Masses 1, 1, 5 and 5 with charges 1, 2, 1 and 2 in a 3D trap, at coupling 0.2

In the 3D continuum (ħ = 1), with no exchange symmetry imposed,
H = p₁²/2 + p₂²/2 + p₃²/10 + p₄²/10 + r₁²/2 + r₂² + r₃²/2 + r₄² + 0.4/r₁₂ + 0.2/r₁₃ + 0.4/r₁₄ + 0.4/r₂₃ + 0.8/r₂₄ + 0.4/r₃₄.
Bound the lowest energy E.

Final and intermediate bounds are rounded outwards (lower ones down, upper ones up), with their coefficients rounded in the safe direction. Gaps come from the printed bounds.

1. No repulsion. Dropping the positive repulsion leaves independent oscillators, so E ≥ (3/2)(1 + √2 + √5/5 + √10/5) ≥ 5.240.

2. Tangents. By convexity in r², g/r ≥ 3g/(2d) − gr²/(2d³):
d = 1.7: 0.4/r₁₂ ≥ 0.3529 − 0.082r₁₂²/2
d = 1.6: 0.2/r₁₃ ≥ 0.1875 − 0.049r₁₃²/2
d = 1.5: 0.4/r₁₄ ≥ 0.4 − 0.119r₁₄²/2
d = 1.5: 0.4/r₂₃ ≥ 0.4 − 0.119r₂₃²/2
d = 1.4: 0.8/r₂₄ ≥ 0.8571 − 0.292r₂₄²/2
d = 1.3: 0.4/r₃₄ ≥ 0.4615 − 0.183r₃₄²/2
The potential is then at least 2.659 + Σ Kᵢⱼrᵢ·rⱼ/2, with K = [0.75, 0.082, 0.049, 0.119; 0.082, 1.507, 0.119, 0.292; 0.049, 0.119, 0.649, 0.183; 0.119, 0.292, 0.183, 1.406].

3. A sum of squares. For symmetric B and the mass matrix M, Σ ‖(∇ⱼ + (Br)ⱼ)ψ‖²/(2mⱼ) ≥ 0 says that the kinetic energy plus r·BM⁻¹Br/2 is at least (3/2)Σ Bᵢᵢ/mᵢ. B = [0.85, 0.04, 0.04, 0.08; 0.04, 1.21, 0.07, 0.17; 0.04, 0.07, 1.75, 0.19; 0.08, 0.17, 0.19, 2.59] leaves
K − BM⁻¹B = [0.0243, −0.00368, −0.00484, 0.00124; −0.00368, 0.03454, 0.00174, −0.00762; −0.00484, 0.00174, 0.02278, 0.00298; 0.00124, −0.00762, 0.00298, 0.02186],
which is diagonally dominant, hence nonnegative. Dropping it, E ≥ 2.659 + (3/2)(0.85 + 1.21 + 1.75/5 + 2.59/5) = 7.051.

4. A Gaussian trial state. In exp(−r·Cr/20), ⟨pᵢ²⟩ = 0.15Cᵢᵢ, and each Cartesian component has the covariance 5C⁻¹. A component of rᵢⱼ has the variance σ² = 5(C⁻¹ᵢᵢ + C⁻¹ⱼⱼ − 2C⁻¹ᵢⱼ), and ⟨1/rᵢⱼ⟩ = √(2/π)/σ. Take C = [8, 0, 0, 1; 0, 12, 1, 2; 0, 1, 16, 3; 1, 2, 3, 25], whose leading minors are 8, 96, 1528, 36729, with C⁻¹ = [4615, 29, 34, −191; 29, 3112, −151, −232; 34, −151, 2356, −272; −191, −232, −272, 1528]/36729.
Kinetic energy: 0.075(8 + 12 + 16/5 + 25/5) = 2.115
Trap: (15/2)(4615 + 2·3112 + 2356 + 2·1528)/36729 ≤ 3.3185
Repulsion: √(14691.6/π)·(0.4/√7669 + 0.2/√6903 + 0.4/√6525 + 0.4/√5770 + 0.8/√5104 + 0.4/√4428) ≤ 2.3526
So E ≤ 2.115 + 3.3185 + 2.3526 ≤ 7.787.

Result: 7.051 ≤ E ≤ 7.787. The gap is 28.9% of the trial energy's rise above step 1, 2.547.

Second case. With no exchange symmetry imposed,
H = p₁²/2 + p₂²/2 + p₃²/10 + p₄²/10 + r₁²/2 + r₂² + r₃²/2 + r₄² + 1/r₁₂ + 0.5/r₁₃ + 1/r₁₄ + 1/r₂₃ + 2/r₂₄ + 1/r₃₄.

1. No repulsion. As in the last case.

2. Tangents. By convexity in r², g/r ≥ 3g/(2d) − gr²/(2d³):
d = 2: 1/r₁₂ ≥ 0.75 − 0.125r₁₂²/2
d = 2: 0.5/r₁₃ ≥ 0.375 − 0.063r₁₃²/2
d = 1.7: 1/r₁₄ ≥ 0.8823 − 0.204r₁₄²/2
d = 1.7: 1/r₂₃ ≥ 0.8823 − 0.204r₂₃²/2
d = 1.6: 2/r₂₄ ≥ 1.875 − 0.489r₂₄²/2
d = 1.5: 1/r₃₄ ≥ 1 − 0.297r₃₄²/2
The potential is then at least 5.7646 + Σ Kᵢⱼrᵢ·rⱼ/2, with K = [0.608, 0.125, 0.063, 0.204; 0.125, 1.182, 0.204, 0.489; 0.063, 0.204, 0.436, 0.297; 0.204, 0.489, 0.297, 1.01].

3. A sum of squares. B = [0.76, 0.06, 0.04, 0.15; 0.06, 1.06, 0.13, 0.32; 0.04, 0.13, 1.36, 0.36; 0.15, 0.32, 0.36, 2.05] leaves
K − BM⁻¹B = [0.02198, 0.00516, 0.00312, 0.00642; 0.00516, 0.03094, 0.0054, 0.00024; 0.00312, 0.0054, 0.02166, 0.00388; 0.00642, 0.00024, 0.00388, 0.01868],
which is diagonally dominant, hence nonnegative. Dropping it, E ≥ 5.7646 + (3/2)(0.76 + 1.06 + 1.36/5 + 2.05/5) ≥ 9.517.

4. A Gaussian trial state. Take C = [7, 1, 1, 2; 1, 10, 2, 4; 1, 2, 12, 4; 2, 4, 4, 19], whose leading minors are 7, 69, 794, 12894, with C⁻¹ = [1916, −110, −88, −160; −110, 1433, −143, −260; −88, −143, 1175, −208; −160, −260, −208, 794]/12894.
Kinetic energy: 0.075(7 + 10 + 12/5 + 19/5) = 1.74
Trap: (15/2)(1916 + 2·1433 + 1175 + 2·794)/12894 ≤ 4.3887
Repulsion: √(5157.6/π)·(1/√3569 + 0.5/√3267 + 1/√3030 + 1/√2894 + 2/√2747 + 1/√2385) ≤ 4.8978
So E ≤ 1.74 + 4.3887 + 4.8978 ≤ 11.027.

Result: 9.517 ≤ E ≤ 11.027. The gap is 26.1% of the trial energy's rise above step 1, 5.787.

Third case. With no exchange symmetry imposed,
H = p₁²/2 + p₂²/2 + p₃²/10 + p₄²/10 + r₁²/2 + r₂² + r₃²/2 + r₄² + 2/r₁₂ + 1/r₁₃ + 2/r₁₄ + 2/r₂₃ + 4/r₂₄ + 2/r₃₄.

1. No repulsion. Dropping the positive repulsion leaves independent oscillators, so E ≥ (3/2)(1 + √2 + √5/5 + √10/5) ≥ 5.24.

2. Tangents. By convexity in r², g/r ≥ 3g/(2d) − gr²/(2d³):
d = 2.2: 2/r₁₂ ≥ 1.363 − 0.188r₁₂²/2
d = 2: 1/r₁₃ ≥ 0.75 − 0.125r₁₃²/2
d = 2: 2/r₁₄ ≥ 1.5 − 0.25r₁₄²/2
d = 2: 2/r₂₃ ≥ 1.5 − 0.25r₂₃²/2
d = 2: 4/r₂₄ ≥ 3 − 0.5r₂₄²/2
d = 1.8: 2/r₃₄ ≥ 1.666 − 0.343r₃₄²/2
The potential is then at least 9.779 + Σ Kᵢⱼrᵢ·rⱼ/2, with K = [0.437, 0.188, 0.125, 0.25; 0.188, 1.062, 0.25, 0.5; 0.125, 0.25, 0.282, 0.343; 0.25, 0.5, 0.343, 0.907].

3. A sum of squares. B = [0.63, 0.1, 0.11, 0.2; 0.1, 1, 0.17, 0.34; 0.11, 0.17, 0.95, 0.47; 0.2, 0.34, 0.47, 1.86] leaves
K − BM⁻¹B = [0.01968, 0.00766, −0.001, 0.00526; 0.00766, 0.0231, 0.00474, −0.00246; −0.001, 0.00474, 0.01632, −0.00094; 0.00526, −0.00246, −0.00094, 0.0153],
which is diagonally dominant, hence nonnegative. Dropping it, E ≥ 9.779 + (3/2)(0.63 + 1 + 0.95/5 + 1.86/5) ≥ 13.06.

4. A Gaussian trial state. Take C = [6, 1, 1, 2; 1, 9, 2, 5; 1, 2, 9, 4; 2, 5, 4, 16], whose leading minors are 6, 53, 448, 5379, with C⁻¹ = [943, −42, −55, −91; −42, 732, −66, −207; −55, −66, 682, −143; −91, −207, −143, 448]/5379.
Kinetic energy: 0.075(6 + 9 + 9/5 + 16/5) = 1.5
Trap: (15/2)(943 + 2·732 + 682 + 2·448)/5379 ≤ 5.557
Repulsion: √(2151.6/π)·(2/√1759 + 1/√1735 + 2/√1573 + 2/√1546 + 4/√1594 + 2/√1416) ≤ 8.540
So E ≤ 1.5 + 5.557 + 8.540 ≤ 15.60.

Result: 13.06 ≤ E ≤ 15.60. The gap is 24.5% of the trial energy's rise above step 1, 10.36.